CO₃²⁹⁺ as a long rectangle: a two-sided bound from Temple's inequality, with the next level bounded by Sturmians

An electron moves around these fixed nuclei, with positions (x, y, z) in bohr:
  1: charge 6 at (0.164, 0.082, 0)
  2: charge 8 at (0.164, −0.058, 0)
  3: charge 8 at (−0.116, 0.082, 0)
  4: charge 8 at (−0.116, −0.058, 0)
E is the ground-state energy. In atomic units, without the constant repulsion between the nuclei, H = −∇²/2 + V, where V is the sum over the nuclei of −(charge)/(distance from the nucleus). Write Δ for ∇².
A variational calculation with many Gaussians gives E ≈ −143.95 (computed). It guides the search, but the proof does not rely on it. The task is to bound E from both sides, without a basis set. Proved bounds are rounded outwards at each step, and the window comes from the printed bounds.

Let E₁ be the next level among states that are even in z, as the lowest one is. On these states (H − E)(H − E₁) ≥ 0, as no level lies between. For a trial state with mean ⟨H⟩ < E₁ and variance σ² = ⟨H²⟩ − ⟨H⟩², that gives
  ⟨H⟩ − σ²/(E₁ − ⟨H⟩) ≤ E ≤ ⟨H⟩ (Temple's inequality).
E₁ may be replaced by a proved lower bound that is still above ⟨H⟩, but not by a variational estimate, which is too high. So first bound E₁ from below.

Let T = (k² − ∇²)/2. By the Birman–Schwinger principle, H has as many levels below −k²/2 as −kT⁻¹V has eigenvalues above k. For one nucleus of charge Z, that operator's eigenvalues are Z/n, and its eigenfunctions are the Sturmians of shell n, which are hydrogen-like orbitals that all have the exponent k. Keep the shells n ≤ N on each nucleus, and raise its other eigenvalues to Z/(N + 1). In the inner product ⟨f|T|g⟩, that gives
  −kT⁻¹V ≤ C + F,
where the number C is the sum of Z/(N + 1) over the nuclei, and F is the sum of Z(1/n − 1/(N + 1)) times the projection on each shell that is kept. F has finite rank, so its eigenvalues are those of a small matrix of the Sturmians' overlaps. These are polynomials times exponentials, such as (1 + kR) exp(−kR) for two 1s Sturmians a distance R apart. If C plus F's second largest eigenvalue on these states is at most k, then E₁ ≥ −k²/2. Here are the smallest such k, rounded up, as shells are added:
  N | size of the matrix | C | k | F's two largest eigenvalues | −k²/2, rounded down
  1 | 4 | 15.000 | 19.5 | 5.020, 4.433 | −191
  2 | 16 | 10.000 | 16.6 | 8.078, 6.501 | −138
  3 | 40 | 7.500 | 15.7 | 10.346, 8.087 | −124
At k = 15.7, the condition was verified in interval arithmetic, which proves E₁ ≥ −124.

Terms that are alike share a coefficient, and are written as sums:
  Σ is over all the nuclei
  Σ_B is over nucleus 2
  Σ_D is over nucleus 4
  Σ_K is over the pair (1, 2), 0.14 apart
  Σ_L is over the pair (3, 4), 0.14 apart
  Σ_M is over the pair (1, 3), 0.28 apart
  Σ_N is over the pair (1, 4), 0.31 apart
  Σ_O is over the pair (2, 3), 0.31 apart
  Σ_P is over the pair (2, 4), 0.28 apart
Inside a sum, a is the electron's distance from the first nucleus and b from the second. So |∇a| = 1 and Δa = 2/a, and c = ∇a·∇b is the cosine of the angle between the directions to the two nuclei. Also r² = x² + y² + z².

Now take ψ = P, with P a combination of Slater-like functions, so that Hψ = VP − ΔP/2. The variance is the mean square of Hψ/ψ − ⟨H⟩, the deviation of the local energy. The tables of regions show where that is large, but do not steer the search. Each round scans a fixed list of functions, with exponents and constants sized from the variational calculation, skipping any that are nearly combinations of those in use. Of the candidates that do not raise ⟨H⟩ too far, it keeps the one that gives the least σ². The others shown are sampled afterwards, favouring a low σ² or ⟨H⟩ but leaving out near-ties with the one kept. These rounds are only computed, and the last state is then treated rigorously.

Using the computed E, draw an exponent at random near 0.9√(−2E), and round it. Start with equal orbitals on all the nuclei, P = Σ(exp(−16a)).
Then ⟨H⟩ ≈ −130.8 and σ² ≈ 8700. Temple's correction is about 8700/6.8 ≈ 1300.

Round 1. The variance comes from these regions:
  region | probability | share of σ² | mean deviation there
  within 0.05 of nucleus 1 | 5% | 35% | 160
  within 0.05 of nucleus 2 | 5% | 18% | 100
  within 0.05 of nucleus 3 | 5% | 17% | 100
  within 0.05 of nucleus 4 | 4% | 17% | 100
  in between | 78% | 13% | −26
  over 0.2 from every nucleus | 3% | under 0.5% | −31
Some of the candidates have these Laplacians:
  f = Σ_O(exp(−8a − 8b)), Δf = Σ_O((−16/a − 16/b + 128 + 128c) exp(−8a − 8b)).
  f = Σ_M(exp(−16b)/(0.1 + a)), Δf = Σ_M((−32/(b(0.1 + a)) + 256/(0.1 + a) − 2/(a(0.1 + a)²) + 32c/(0.1 + a)² + 2/(0.1 + a)³) exp(−16b)).
  f = Σ_B(exp(−40a)), Δf = Σ_B((1600 − 80/a) exp(−40a)).
  f = Σ_D(a² exp(−30a)), Δf = Σ_D((6 − 180a + 900a²) exp(−30a)).
  f = exp(−16√(0.05 + r²)), Δf = (256r²/(0.05 + r²) + 16r²/((0.05 + r²)√(0.05 + r²)) − 48/√(0.05 + r²)) exp(−16√(0.05 + r²)).
  f = Σ_P(exp(−16b)/(0.3 + a)), Δf = Σ_P((−32/(b(0.3 + a)) + 256/(0.3 + a) − 2/(a(0.3 + a)²) + 32c/(0.3 + a)² + 2/(0.3 + a)³) exp(−16b)).
With the coefficients that minimize σ² for each of the 90 candidates, the results include:
  function | its coefficient | ⟨H⟩ | σ²
  Σ_O(exp(−8a − 8b)) | 27 | −139.97 | 689
  Σ_M(exp(−16b)/(0.1 + a)) | 0.11 | −131.53 | 8550
  Σ_B(exp(−40a)) | −0.27 | −131.69 | 7390
  Σ_D(a² exp(−30a)) | 430 | −134.61 | 5270
  exp(−16√(0.05 + r²)) | 49 | −141.29 | 535
  Σ_P(exp(−16b)/(0.3 + a)) | 0.17 | −131.57 | 8550
Keep exp(−16√(0.05 + r²)). Rounded, P = Σ(exp(−16a)) + 50 exp(−16√(0.05 + r²)).
Then ⟨H⟩ ≈ −141.2 and σ² ≈ 540. Temple's correction is about 540/17 ≈ 32.

Round 2. The variance comes from these regions:
  region | probability | share of σ² | mean deviation there
  within 0.05 of nucleus 1 | 2% | 23% | 37
  within 0.05 of nucleus 2 | 2% | 5% | −17
  within 0.05 of nucleus 3 | 2% | 6% | −36
  within 0.05 of nucleus 4 | 2% | 8% | −39
  in between | 84% | 55% | 1
  over 0.2 from every nucleus | 8% | 3% | 11
Some of the candidates have these Laplacians:
  f = Σ_K((a − b) exp(−16a)), Δf = Σ_K((2/a − 2/b − 64 + 32b/a + 256a − 256b + 32c) exp(−16a)).
  f = x² exp(−16√(0.05 + r²))/(0.05 + r²), Δf = (2/(0.05 + r²) − 112x²/((0.05 + r²)√(0.05 + r²)) − 14x²/(0.05 + r²)² + 256r²x²/(0.05 + r²)² + 80r²x²/((0.05 + r²)²√(0.05 + r²)) + 8r²x²/(0.05 + r²)³) exp(−16√(0.05 + r²)).
  f = Σ_M((a + b)² exp(−8a − 8b)), Δf = Σ_M((4(a + b)/a − 16(a + b)²/a + 4(a + b)/b − 16(a + b)²/b + 4(1 + c) − 64(1 + c)(a + b) + 128(1 + c)(a + b)²) exp(−8a − 8b)).
  f = Σ_N(exp(−20a − 20b)), Δf = Σ_N((−40/a − 40/b + 800 + 800c) exp(−20a − 20b)).
With the coefficients that minimize σ² for each of the 89 candidates, the results include:
  function | its coefficient | ⟨H⟩ | σ²
  Σ_K((a − b) exp(−16a)) | 2.9 | −142.15 | 338
  x² exp(−16√(0.05 + r²))/(0.05 + r²) | 81 | −142.50 | 270
  Σ_M((a + b)² exp(−8a − 8b)) | 23 | −140.96 | 488
  Σ_N(exp(−20a − 20b)) | −38 | −141.40 | 519
Keep x² exp(−16√(0.05 + r²))/(0.05 + r²). Rounded, P = Σ(exp(−16a)) + 40 exp(−16√(0.05 + r²)) + 80x² exp(−16√(0.05 + r²))/(0.05 + r²).
Then ⟨H⟩ ≈ −142.5 and σ² ≈ 270. Temple's correction is about 270/19 ≈ 14.

Round 3. The variance comes from these regions:
  region | probability | share of σ² | mean deviation there
  within 0.05 of nucleus 1 | 2% | 35% | 36
  within 0.05 of nucleus 2 | 2% | 4% | −16
  within 0.05 of nucleus 3 | 2% | 9% | −28
  within 0.05 of nucleus 4 | 3% | 10% | −30
  in between | 83% | 39% | 1
  over 0.2 from every nucleus | 8% | 3% | 8
Some of the candidates have these Laplacians:
  f = Σ_K(b exp(−16a)), Δf = Σ_K((2/b − 32b/a + 256b − 32c) exp(−16a)).
  f = Σ_L(exp(−8a − 8b)/(a + b)), Δf = Σ_L((−16/(a(a + b)) − 16/(b(a + b)) + 128(1 + c)/(a + b) − 2/(a(a + b)²) − 2/(b(a + b)²) + 32(1 + c)/(a + b)² + 4(1 + c)/(a + b)³) exp(−8a − 8b)).
  f = Σ_B(a² exp(−16a)), Δf = Σ_B((6 − 96a + 256a²) exp(−16a)).
  f = Σ_K(ab exp(−8a − 8b)), Δf = Σ_K((2a/b + 2b/a − 16a(2 + c) − 16b(2 + c) + 2c + 128ab(1 + c)) exp(−8a − 8b)).
  f = x exp(−16√(0.05 + r²))/(0.05 + r²), Δf = (−80x/((0.05 + r²)√(0.05 + r²)) − 10x/(0.05 + r²)² + 256r²x/(0.05 + r²)² + 80r²x/((0.05 + r²)²√(0.05 + r²)) + 8r²x/(0.05 + r²)³) exp(−16√(0.05 + r²)).
With the coefficients that minimize σ² for each of the 88 candidates, the results include:
  function | its coefficient | ⟨H⟩ | σ²
  Σ_K(b exp(−16a)) | −3.2 | −142.94 | 157
  Σ_L(exp(−8a − 8b)/(a + b)) | 0.16 | −143.02 | 193
  Σ_B(a² exp(−16a)) | −14 | −142.62 | 266
  Σ_K(ab exp(−8a − 8b)) | 26 | −142.22 | 256
  x exp(−16√(0.05 + r²))/(0.05 + r²) | no gain (meaning under about 1%)
  Σ_K((a − b) exp(−16a)) | 2.5 | −142.88 | 143
Keep Σ_K((a − b) exp(−16a)). Rounded, P = Σ(exp(−16a)) + 35 exp(−16√(0.05 + r²)) + 60x² exp(−16√(0.05 + r²))/(0.05 + r²) + 2.5 Σ_K((a − b) exp(−16a)).
Then ⟨H⟩ ≈ −142.9 and σ² ≈ 140. Temple's correction is about 140/19 ≈ 7.4.

Round 4. The variance comes from these regions:
  region | probability | share of σ² | mean deviation there
  within 0.05 of nucleus 1 | 2% | 1% | 2
  within 0.05 of nucleus 2 | 2% | 10% | −1
  within 0.05 of nucleus 3 | 2% | 13% | −18
  within 0.05 of nucleus 4 | 3% | 12% | −21
  in between | 83% | 60% | 1
  over 0.2 from every nucleus | 8% | 4% | 8
Some of the candidates have these Laplacians:
  f = Σ_P(ab exp(−8a − 8b)), Δf = Σ_P((2a/b + 2b/a − 16a(2 + c) − 16b(2 + c) + 2c + 128ab(1 + c)) exp(−8a − 8b)).
  f = Σ_L(exp(−15a − 15b)), Δf = Σ_L((−30/a − 30/b + 450 + 450c) exp(−15a − 15b)).
With the coefficients that minimize σ² for each of the 87 candidates, the results include:
  function | its coefficient | ⟨H⟩ | σ²
  Σ_P(ab exp(−8a − 8b)) | −31 | −143.02 | 136
  x exp(−16√(0.05 + r²))/(0.05 + r²) | −1.9 | −143.11 | 135
  Σ_L(exp(−15a − 15b)) | 1.7 | −143.18 | 108
  Σ_L(exp(−8a − 8b)/(a + b)) | 0.091 | −143.19 | 111
Keep Σ_L(exp(−15a − 15b)). Rounded, P = Σ(exp(−16a)) + 40 exp(−16√(0.05 + r²)) + 70x² exp(−16√(0.05 + r²))/(0.05 + r²) + 2 Σ_K((a − b) exp(−16a)) + 1.7 Σ_L(exp(−15a − 15b)).
Then ⟨H⟩ ≈ −143.1 and σ² ≈ 110. Temple's correction is about 110/19 ≈ 5.8.

Round 5. The variance comes from these regions:
  region | probability | share of σ² | mean deviation there
  within 0.05 of nucleus 1 | 1% | 2% | 4
  within 0.05 of nucleus 2 | 2% | 7% | −11
  within 0.05 of nucleus 3 | 3% | 13% | −11
  within 0.05 of nucleus 4 | 3% | 10% | −14
  in between | 83% | 62% | within ±0.5
  over 0.2 from every nucleus | 8% | 6% | 8
Some of the candidates have these Laplacians:
  f = Σ_D(exp(−16a)/(0.3 + a)), Δf = Σ_D((−32/(a(0.3 + a)) + 256/(0.3 + a) − 2/(a(0.3 + a)²) + 32/(0.3 + a)² + 2/(0.3 + a)³) exp(−16a)).
  f = Σ_L(ab exp(−15a − 15b)), Δf = Σ_L((2a/b + 2b/a − 30a(2 + c) − 30b(2 + c) + 2c + 450ab(1 + c)) exp(−15a − 15b)).
  f = Σ_M(exp(−16a − 8b)), Δf = Σ_M((−32/a − 16/b + 320 + 256c) exp(−16a − 8b)).
  f = Σ_N((a + b)² exp(−8a − 8b)), Δf = Σ_N((4(a + b)/a − 16(a + b)²/a + 4(a + b)/b − 16(a + b)²/b + 4(1 + c) − 64(1 + c)(a + b) + 128(1 + c)(a + b)²) exp(−8a − 8b)).
With the coefficients that minimize σ² for each of the 86 candidates, the results include:
  function | its coefficient | ⟨H⟩ | σ²
  Σ_D(exp(−16a)/(0.3 + a)) | no gain
  Σ_L(ab exp(−15a − 15b)) | 200 | −143.60 | 70.8
  Σ_M(exp(−16a − 8b)) | 0.81 | −143.18 | 106
  x exp(−16√(0.05 + r²))/(0.05 + r²) | −3.8 | −143.51 | 84.2
  Σ_D(a² exp(−30a)) | 27 | −143.23 | 106
  Σ_N((a + b)² exp(−8a − 8b)) | −12 | −143.32 | 99.7
Keep Σ_L(ab exp(−15a − 15b)). Rounded, P = Σ(exp(−16a)) + 34 exp(−16√(0.05 + r²)) + 50x² exp(−16√(0.05 + r²))/(0.05 + r²) + 2.7 Σ_K((a − b) exp(−16a)) + 2.3 Σ_L(exp(−15a − 15b)) + 200 Σ_L(ab exp(−15a − 15b)).
Then ⟨H⟩ ≈ −143.6 and σ² ≈ 72. Temple's correction is about 72/20 ≈ 3.6.

Round 6. The variance comes from these regions:
  region | probability | share of σ² | mean deviation there
  within 0.05 of nucleus 1 | 1% | 2% | within ±0.5
  within 0.05 of nucleus 2 | 2% | 26% | 2
  within 0.05 of nucleus 3 | 3% | 7% | −9
  within 0.05 of nucleus 4 | 4% | 11% | −12
  in between | 83% | 50% | within ±0.5
  over 0.2 from every nucleus | 7% | 4% | 6
Some of the candidates have these Laplacians:
  f = Σ_M((a² − b²) exp(−30a)), Δf = Σ_M((−180a + 60b²/a + 900a² − 900b² + 120bc) exp(−30a)).
  f = Σ_B(exp(−16a)), Δf = Σ_B((256 − 32/a) exp(−16a)).
  f = Σ_P((a² − b²) exp(−40a)), Δf = Σ_P((−240a + 80b²/a + 1600a² − 1600b² + 160bc) exp(−40a)).
  f = Σ_K((a − b)² exp(−8a − 8b)), Δf = Σ_K((4(a − b)/a − 16(a − b)²/a − 4(a − b)/b − 16(a − b)²/b + 4(1 − c) + 128(1 + c)(a − b)²) exp(−8a − 8b)).
With the coefficients that minimize σ² for each of the 85 candidates, the results include:
  function | its coefficient | ⟨H⟩ | σ²
  Σ_M(exp(−16b)/(0.1 + a)) | 0.036 | −143.65 | 68.4
  Σ_M((a² − b²) exp(−30a)) | no gain
  Σ_B(exp(−16a)) | −0.35 | −143.81 | 46.4
  Σ_P((a² − b²) exp(−40a)) | 1.9 | −143.77 | 33.9
  Σ_K((a − b)² exp(−8a − 8b)) | −30 | −143.76 | 43.2
Keep Σ_P((a² − b²) exp(−40a)). Rounded, P = Σ(exp(−16a)) + 26 exp(−16√(0.05 + r²)) + 20x² exp(−16√(0.05 + r²))/(0.05 + r²) + 3.1 Σ_K((a − b) exp(−16a)) + 1.7 Σ_L(exp(−15a − 15b)) + 260 Σ_L(ab exp(−15a − 15b)) + 2 Σ_P((a² − b²) exp(−40a)).
Then ⟨H⟩ ≈ −143.8 and σ² ≈ 35. Temple's correction is about 35/20 ≈ 1.8.
One more round still finds a gain, but only six rounds were planned, so stop here.

For the last state kept, integration with interval arithmetic on boxes, with separate bounds at the nuclei and far away, gives −143.85 ≤ ⟨H⟩ ≤ −143.71 and σ² ≤ 35.1. Temple's correction is at most 35.1/19.7 ≤ 1.79, which proves −145.64 ≤ E ≤ −143.71, a window of 1.9.